A particle in a wavy disc with the harmonics 1 and 2

A hard wall follows (1.25ρ cos t, ρ sin t), with ρ = 1 + 0.2 cos t − 0.15 cos 2t. Bound the lowest eigenvalue λ of the continuum −∇² inside.

Bounds, including those on the sums u and v, are rounded outwards (lower ones down, upper ones up). Percentages come from the printed bounds.

The area is 1.2890625π, so Faber–Krahn gives λ ≥ 4.486. In polar coordinates, these two sums solve −∇²ψ = k²ψ exactly, for k = 2.08 and 2.18:

u = J₀(2.08r) + 0.44 J₁(2.08r) cos θ − 0.05 J₂(2.08r) cos 2θ + 0.08 J₃(2.08r) cos 3θ
v = J₀(2.18r) + 0.56 J₁(2.18r) cos θ − 0.09 J₂(2.18r) cos 2θ + 0.09 J₃(2.18r) cos 3θ

Along the part of the wall that symmetry doesn't repeat, with each term rounded to four decimals and left out if that gives zero:

t | r, θ | u on the wall | v on the wall
0° | 1.313, 0.0° | −0.1556 + 0.1902 − 0.0236 + 0.0208 = 0.0318 | −0.2095 + 0.2178 − 0.0433 + 0.0256 = −0.0094
15° | 1.313, 12.1° | −0.1560 + 0.1859 − 0.0215 + 0.0168 = 0.0252 | −0.2099 + 0.2128 − 0.0395 + 0.0206 = −0.0160
30° | 1.310, 24.8° | −0.1529 + 0.1735 − 0.0153 + 0.0056 = 0.0109 | −0.2070 + 0.1989 − 0.0281 + 0.0069 = −0.0293
45° | 1.292, 38.7° | −0.1368 + 0.1530 − 0.0051 − 0.0088 = 0.0023 | −0.1918 + 0.1767 − 0.0095 − 0.0109 = −0.0355
60° | 1.255, 54.2° | −0.1016 + 0.1205 + 0.0072 − 0.0181 = 0.0080 | −0.1580 + 0.1411 + 0.0134 − 0.0224 = −0.0259
75° | 1.204, 71.5° | −0.0502 + 0.0693 + 0.0178 − 0.0143 = 0.0226 | −0.1081 + 0.0825 + 0.0332 − 0.0178 = −0.0102
90° | 1.150, 90.0° | 0.0067 + 0.0215 = 0.0282 | −0.0519 + 0.0402 = −0.0117
105° | 1.098, 108.5° | 0.0640 − 0.0758 + 0.0164 + 0.0117 = 0.0163 | 0.0055 − 0.0927 + 0.0309 + 0.0146 = −0.0417
120° | 1.041, 125.8° | 0.1294 − 0.1443 + 0.0061 + 0.0119 = 0.0031 | 0.0718 − 0.1786 + 0.0116 + 0.0150 = −0.0802
135° | 0.972, 141.3° | 0.2115 − 0.1976 − 0.0039 + 0.0046 = 0.0146 | 0.1560 − 0.2476 − 0.0075 + 0.0059 = −0.0932
150° | 0.896, 155.2° | 0.3024 − 0.2324 − 0.0104 − 0.0023 = 0.0573 | 0.2503 − 0.2945 − 0.0200 − 0.0030 = −0.0672
165° | 0.836, 167.9° | 0.3756 − 0.2494 − 0.0133 − 0.0058 = 0.1071 | 0.3271 − 0.3186 − 0.0256 − 0.0074 = −0.0245
180° | 0.813, 180.0° | 0.4038 − 0.2540 − 0.0140 − 0.0067 = 0.1291 | 0.3567 − 0.3253 − 0.0269 − 0.0085 = −0.0040

A fine grid with a bound on the second derivative proves u ≥ 0.0021 and v ≤ −0.0040 on the whole wall. As v(0) = 1, a nodal domain of v lies inside, so λ ≤ 2.18² = 4.7524. If u were negative somewhere inside, that nodal domain would have the level 2.08², and so by Faber–Krahn an area of at least 1.336π. The area 1.2890625π is too small. So u is positive, and by Barta λ ≥ 2.08² = 4.3264, which falls short of the first bound. Linear programs for the coefficients, which must leave a margin for the gaps in the grid, give:

highest order | lower | upper | gap/upper | time
0 | 3.35 | 8.77 | 62% | 0.2 s
1 | 4.30 | 4.87 | 12% | 0.3 s
2 | 4.31 | 4.75 | 9.3% | 0.2 s
4 | 4.43 | 4.60 | 3.7% | 0.4 s
7 | 4.486 | 4.548 | 1.4% | 0.5 s
11 | 4.507 | 4.527 | 0.44% | 0.7 s
17 | 4.5140 | 4.5200 | 0.13% | 1.1 s

The best lower bound, 4.5140, beats Faber–Krahn by 0.62%.